Weighted clusters for the spin-1 bilinear-biquadratic model on the bond-decorated hexagonal close-packed lattice, J = (1, 1), b = 0.2

Spins 1 sit on the infinite hexagonal close-packed lattice with an extra site on every bond. Its 3D cell has 14 sites (A1, A2, B1 to B6, C1 to C6), and B3(0,1,0) is B3 shifted by (0,1,0) cells. Each cell's 24 bonds form two symmetry classes:
class 1, J₁ = 1: A1–B3, A1–B3(0,1,0), A1–B4, A1–B4(1,1,0), A1–B6, A1–B6(−1,0,0), A2–B1, A2–B1(−1,0,0), A2–B2, A2–B2(1,1,0), A2–B5, A2–B5(0,−1,0) (making sheets)
class 2, J₂ = 1: A1–C1, A1–C2, A1–C3, A1–C4, A1–C5, A1–C6(−1,0,0), A2–C1(0,−1,1), A2–C2, A2–C3(1,0,1), A2–C4(0,−1,0), A2–C5(0,0,1), A2–C6 (making a connected net)
H = Σ J [Sᵢ·Sⱼ + b (Sᵢ·Sⱼ)²] counts each bond once, with b = 0.2 and ħ = 1. Bound the ground-state energy per site, e.

Bounds are rounded outwards (lower ones down, upper ones up). Gaps and percentages come from the printed numbers.

Let c₁, c₂ be the means of ⟨S·S⟩ over each class and q₁, q₂ those of ⟨(S·S)²⟩ over each class. Then e = (6/7)c₁ + (6/7)c₂ + (6/35)q₁ + (6/35)q₂. One bond has S·S = −2, −1, 1 at total spin 0, 1, 2, with levels −1.2, −0.8, 1.2. Term by term, e ≥ −(12/7) × 1.2 > −2.0572.

Any state bounds e from above. These repeat a unit along the given cell vectors, perhaps with commuting or disjoint gates on top, so that interval arithmetic can evaluate them on the infinite lattice.
optimized unit | repeated by | e ≤
14 unentangled spins | (1,0,0) (0,1,0) (0,0,1) | −1.0285
two 8-site and two 6-site clusters | (1,2,0) (1,0,0) (0,0,1) | −1.0816
one 8-site and one 6-site cluster joined by two 3-site gates | (1,0,0) (0,1,0) (0,0,1) | −1.0998

For Anderson's cluster bound, spread one cell's total couplings, 12 for c₁, 12 for c₂, 2.4 for q₁ and 2.4 for q₂, over the matching terms in a cluster, to make an operator W. Averaged over its symmetry copies, ⟨W⟩ = 14e in the ground state, so e ≥ λ/14 for its lowest eigenvalue λ. The weights can be tuned, and other terms added with weights that cancel over equivalent places, since neither changes that average. These are five of 38 clusters tried with tuned weights, each the best trade-off of bound and simplicity in its size range, except IV, picked as a weaker contrast:
I, a class-1 bond with three of its twelve neighbours: A1, B3, B6, C2, C5
II, a class-2 bond with four of its twelve neighbours: A1, C1, B3(0,1,0), B4(1,1,0), C3, C5
III, a class-2 bond with six of its twelve neighbours: A1, C1, B3(0,1,0), B4(1,1,0), C3, C5, B6, B6(−1,0,0)
IV, an octagon: A1, B4, A1(−1,−1,0), C2(−1,−1,0), A2(−1,−1,0), B2, A2, C2
V, a class-1 bond with eight of its twelve neighbours: A1, B3, B4, B6, C2, C5, C3, C6(−1,0,0), C1, C4

The table has certified lower bounds on e, with the number of free weights in brackets. The gap is from a row's best bound to the best trial state's energy, relative to 1.5569, that state's depth below the infinite-temperature energy 16/35.
cluster | sites | bonds by class | equal weights | tuned weights | added pair terms | added four-site terms | gap | seconds
I | 5 | 2+2 | −1.3715 | none free | none free | none free | 17% | 0.1
II | 6 | 2+3 | −1.3141 | −1.3141 (2) | −1.3141 (4) | −1.3141 (5) | 14% | 0.1
III | 8 | 4+3 | −1.2308 | −1.2308 (4) | −1.2308 (12) | −1.2308 (32) | 8.4% | 0.6
IV | 8 | 4+4 | −1.6265 | none free | none free | none free | 34% | 0.1
V | 10 | 3+6 | −1.2011 | −1.2011 (8) | −1.2011 (32) | not run | 6.5% | 8
The 6 sites of II beat the 8 of IV by 0.3124.

Number the sites of V from 1 to 10. Equal weights put 4 for c₁ on 1–2, 1–3, 1–4; 2 for c₂ on 1–5, 1–6, 1–7, 1–8, 1–9, 1–10; 0.8 for q₁ on 1–2, 1–3, 1–4; 0.4 for q₂ on 1–5, 1–6, 1–7, 1–8, 1–9, 1–10. For total Sᶻ = 6, 7, 8, 9, 10, W's lowest levels are −16.8154, −16.8154, −16.8154, 1.7584, 28.8000, and no other sector goes below the least of them. Interval Cholesky factorization proves W ≥ −16.8154, so e ≥ −1.2011.

So −1.2011 ≤ e ≤ −1.0998, which is 0.0713 to 0.1726 below the unentangled state's −1.0285.
uncertified mean | optimum of cluster V | best trial state | difference × coefficient in e
c₁ | −1.1980 | −1.0624 | 0.1162
c₂ | −1.0444 | −1.0376 | 0.0058
q₁ | 2.1788 | 2.0531 | −0.0215
q₂ | 2.0269 | 2.0310 | 0.0007
The last column adds up to 0.1012, which differs from cluster V's gap of 0.1013 owing to rounding.

Retuning cluster III, without added terms, at other values of b gives these bounds, beside its uncertified means:
b | e ≥ | c₁ | c₂ | q₁ | q₂
−0.4 | −3.4632 | −1.09 | −1.18 | 2.15 | 2.27
−0.2 | −2.7095 | −1.10 | −1.19 | 2.13 | 2.24
0 | −1.9643 | −1.10 | −1.19 | 2.11 | 2.21
0.4 | −0.5137 | −1.09 | −1.16 | 2.04 | 2.09
0.6 | 0.1804 | −1.06 | −1.11 | 1.97 | 1.99
1 | 1.1778 | −0.26 | −0.61 | 1.16 | 1.09
Used as a trial state at another b, the original ground state has energy e + ((6/7)q₁ + (6/7)q₂)(b − 0.2), which can't be below that row's bound. Since e ≤ −1.0998, b = 0.6 gives (6/7)q₁ + (6/7)q₂ ≥ (0.1804 + 1.0998)/0.4 ≥ 3.200 and b = −0.4 gives (6/7)q₁ + (6/7)q₂ ≤ (−3.4632 + 1.0998)/(−0.6) ≤ 3.939.